Anticommuting sets for eight Majorana fermions with seven couplings

The γᵢ are Hermitian, with γᵢγⱼ + γⱼγᵢ = 2δᵢⱼ, and act on 16 states, of both fermion parities. A string is a Hermitian product such as iγ₁γ₂, and squares to 1. Enclose the lowest eigenvalue E₀ of
  (a) H = −iγ₆γ₇ + γ₁γ₃γ₅γ₇ + γ₂γ₃γ₅γ₇ − γ₂γ₃γ₆γ₇ + γ₂γ₄γ₅γ₈ + γ₂γ₄γ₆γ₇ − γ₃γ₄γ₇γ₈
  (b) H = −iγ₆γ₇ − 3γ₁γ₃γ₅γ₇ + 2γ₂γ₃γ₅γ₇ − 3γ₂γ₃γ₆γ₇ − γ₂γ₄γ₅γ₈ + 2γ₂γ₄γ₆γ₇ + 3γ₃γ₄γ₇γ₈

Bounds are rounded outwards (lower ones down, upper ones up). Percentages come from the rounded numbers as printed.

(a) Giving each term its own lowest eigenvalue, E₀ ≥ −7. These terms anticommute:
  iγ₆γ₇ with γ₁γ₃γ₅γ₇, γ₂γ₃γ₅γ₇, γ₃γ₄γ₇γ₈
  γ₁γ₃γ₅γ₇ with γ₂γ₃γ₅γ₇, γ₂γ₄γ₅γ₈, γ₂γ₄γ₆γ₇
  γ₂γ₃γ₅γ₇ with γ₂γ₃γ₆γ₇
  γ₂γ₃γ₆γ₇ with γ₂γ₄γ₅γ₈, γ₂γ₄γ₆γ₇
A sum Σ aP of mutually anticommuting strings squares to Σ a², so it is at least −√(Σ a²). Splitting the terms into such groups,
  γ₁γ₃γ₅γ₇ + γ₂γ₃γ₅γ₇ − iγ₆γ₇ ≥ −√(1 + 1 + 1) = −√3
  −γ₂γ₃γ₆γ₇ + γ₂γ₄γ₆γ₇ ≥ −√(1 + 1) = −√2
  γ₂γ₄γ₅γ₈ − γ₃γ₄γ₇γ₈ ≥ −2 (term by term)
and E₀ ≥ −2 − √2 − √3 ≥ −5.1463.

Putting a = ⟨P⟩ gives Σ⟨P⟩² ≤ 1 on any such set. These inequalities can be added with weights, even where the sets overlap. The weighted sets
  6 × {iγ₆γ₇, γ₁γ₃γ₅γ₇, γ₂γ₃γ₅γ₇}
  5 × {γ₂γ₃γ₆γ₇, γ₂γ₄γ₆γ₇}
  2 × {γ₁γ₃γ₅γ₇, γ₂γ₄γ₅γ₈}
  3 × {γ₂γ₃γ₆γ₇, γ₂γ₄γ₅γ₈}
  5 × {iγ₆γ₇, γ₃γ₄γ₇γ₈}
add up to 11⟨iγ₆γ₇⟩² + 8⟨γ₁γ₃γ₅γ₇⟩² + 6⟨γ₂γ₃γ₅γ₇⟩² + 8⟨γ₂γ₃γ₆γ₇⟩² + 5⟨γ₂γ₄γ₅γ₈⟩² + 5⟨γ₂γ₄γ₆γ₇⟩² + 5⟨γ₃γ₄γ₇γ₈⟩² ≤ 21. By Cauchy–Schwarz, with each squared coupling divided by its coefficient in that sum,
  ⟨H⟩² ≤ 21·(1/11 + 1/8 + 1/6 + 1/8 + 1/5 + 1/5 + 1/5) = 5117/220,
so E₀ ≥ −4.8228.

For an upper bound, start from the uniform mixture with γ₂γ₃γ₅γ₇ = γ₂γ₄γ₆γ₇ = γ₂γ₄γ₅γ₈ = −1. With c = cos θ and s = sin θ, U = exp(iθG/2) has U†PU = cP + i·sPG if P anticommutes with G. Apply U in turn for
  G = γ₂γ₃γ₅γ₆, c₁ = 15/17, s₁ = −8/17
  G = iγ₃γ₄, c₂ = 24/25, s₂ = 7/25
  G = iγ₁γ₂γ₃γ₄γ₇γ₈, c₃ = 24/25, s₃ = −7/25
Only products of the fixed strings have nonzero means in the starting state, so ⟨iγ₆γ₇⟩ = −s₁c₃ = 192/425, ⟨γ₁γ₃γ₅γ₇⟩ = c₂s₃ = −168/625, ⟨γ₂γ₃γ₅γ₇⟩ = −c₁c₂c₃ = −1728/2125, ⟨γ₂γ₃γ₆γ₇⟩ = s₂c₃ = 168/625, ⟨γ₂γ₄γ₅γ₈⟩ = ⟨γ₂γ₄γ₆γ₇⟩ = −c₂c₃ = −576/625, ⟨γ₃γ₄γ₇γ₈⟩ = c₁ = 15/17. This gives ⟨H⟩ = −192/425 − 168/625 − 1728/2125 − 168/625 − 576/625 − 576/625 − 15/17 ≤ −4.5280.

Hence −4.8228 ≤ E₀ ≤ −4.5280, a gap of 6.5% of the trial energy's depth below the spectrum's mean (at 0). Numerically (uncertified) E₀ ≈ −4.8084, so the upper bound has 95% of the slack. In the numerical ground state the sets have Σ⟨P⟩² ≈ 1.00, 1.00, 0.96, 1.00, 1.00. Equality in the bound would need, among other things, ⟨γ₂γ₄γ₅γ₈⟩ ≈ −0.87, ⟨γ₂γ₄γ₆γ₇⟩ ≈ −0.87 and ⟨γ₁γ₃γ₅γ₇⟩ ≈ −0.54, where that state has −0.84, −0.84 and −0.51.

(b) Term by term, E₀ ≥ −15. Grouping the terms,
  −3γ₁γ₃γ₅γ₇ + 2γ₂γ₃γ₅γ₇ − iγ₆γ₇ ≥ −√(9 + 4 + 1) = −√14
  −3γ₂γ₃γ₆γ₇ + 2γ₂γ₄γ₆γ₇ ≥ −√(9 + 4) = −√13
  −γ₂γ₄γ₅γ₈ + 3γ₃γ₄γ₇γ₈ ≥ −4 (term by term)
and E₀ ≥ −4 − √13 − √14 ≥ −11.3473.

The weighted sets
  4 × {iγ₆γ₇, γ₁γ₃γ₅γ₇, γ₂γ₃γ₅γ₇}
  4 × {γ₂γ₃γ₆γ₇, γ₂γ₄γ₆γ₇}
  1 × {γ₁γ₃γ₅γ₇, γ₂γ₄γ₅γ₈}
  1 × {γ₂γ₃γ₆γ₇, γ₂γ₄γ₅γ₈}
  4 × {iγ₆γ₇, γ₃γ₄γ₇γ₈}
add up to 8⟨iγ₆γ₇⟩² + 5⟨γ₁γ₃γ₅γ₇⟩² + 4⟨γ₂γ₃γ₅γ₇⟩² + 5⟨γ₂γ₃γ₆γ₇⟩² + 2⟨γ₂γ₄γ₅γ₈⟩² + 4⟨γ₂γ₄γ₆γ₇⟩² + 4⟨γ₃γ₄γ₇γ₈⟩² ≤ 14. By Cauchy–Schwarz,
  ⟨H⟩² ≤ 14·(1/8 + 9/5 + 4/4 + 9/5 + 1/2 + 4/4 + 9/4) = 2373/20,
so E₀ ≥ −10.8927.

For an upper bound, start from the uniform mixture with γ₁γ₃γ₅γ₇ = γ₂γ₃γ₆γ₇ = 1, γ₃γ₄γ₇γ₈ = −1. Apply U in turn for
  G = iγ₅γ₆, c₁ = 15/17, s₁ = 8/17
  G = iγ₃γ₄, c₂ = 24/25, s₂ = −7/25
Then ⟨iγ₆γ₇⟩ = 0, ⟨γ₁γ₃γ₅γ₇⟩ = ⟨γ₂γ₃γ₆γ₇⟩ = c₁c₂ = 72/85, ⟨γ₂γ₃γ₅γ₇⟩ = −s₁c₂ = −192/425, ⟨γ₂γ₄γ₅γ₈⟩ = s₁c₂ = 192/425, ⟨γ₂γ₄γ₆γ₇⟩ = c₁s₂ = −21/85, ⟨γ₃γ₄γ₇γ₈⟩ = −1. This gives ⟨H⟩ = −3·(72/85) + 2·(−192/425) − 3·(72/85) − 192/425 + 2·(−21/85) + 3·(−1) = −4221/425 ≤ −9.9317.

Hence −10.8927 ≤ E₀ ≤ −9.9317, a gap of 9.7% of the trial energy's depth below the spectrum's mean (at 0). Numerically E₀ ≈ −10.8860, so the upper bound has over 99% of the slack.